Sobolev's inequality for an ellipsoidal well

A particle in three dimensions has H = −∇² − λv (ħ²/2m = 1), with v = 1/(s² + 1)² and s² = x² + 3y² + 4z². Enclose the coupling λ* above which it binds.

Bounds are rounded outwards (lower ones down, upper ones up). Their gap and ratio come from the rounded numbers as printed.

Sobolev's inequality ∫|∇ψ|² ≥ 3(π/2)^(4/3)‖ψ‖₆² and Hölder's exclude binding while λ(∫v^(3/2))^(2/3) ≤ 3(π/2)^(4/3). The form s² has the matrix [[1, 0, 0], [0, 3, 0], [0, 0, 4]], with determinant 12 and trace 8. As ∫s²v^(3/2) ds = π/16, ∫v^(3/2) = 4π·(π/16)/√12 = √3·π²/24, and λ* ≥ 3(12)^(1/3) > 6.86.

For a trial function f(s), cut off far out, |∇s|² averages to a third of the trace. Here f = 1/√(s² + 1) has ∫s²f′² ds = 3π/16 and ∫s²vf² ds = π/16, so λ* ≤ (8/3)·(3π/16)/(π/16) = 8.

So 6.86 ≤ λ* ≤ 8.00, a gap of 14% of the upper bound. The bounds' ratio is 1.17, of which a factor 1.16 is the arithmetic over the geometric mean of the matrix's eigenvalues.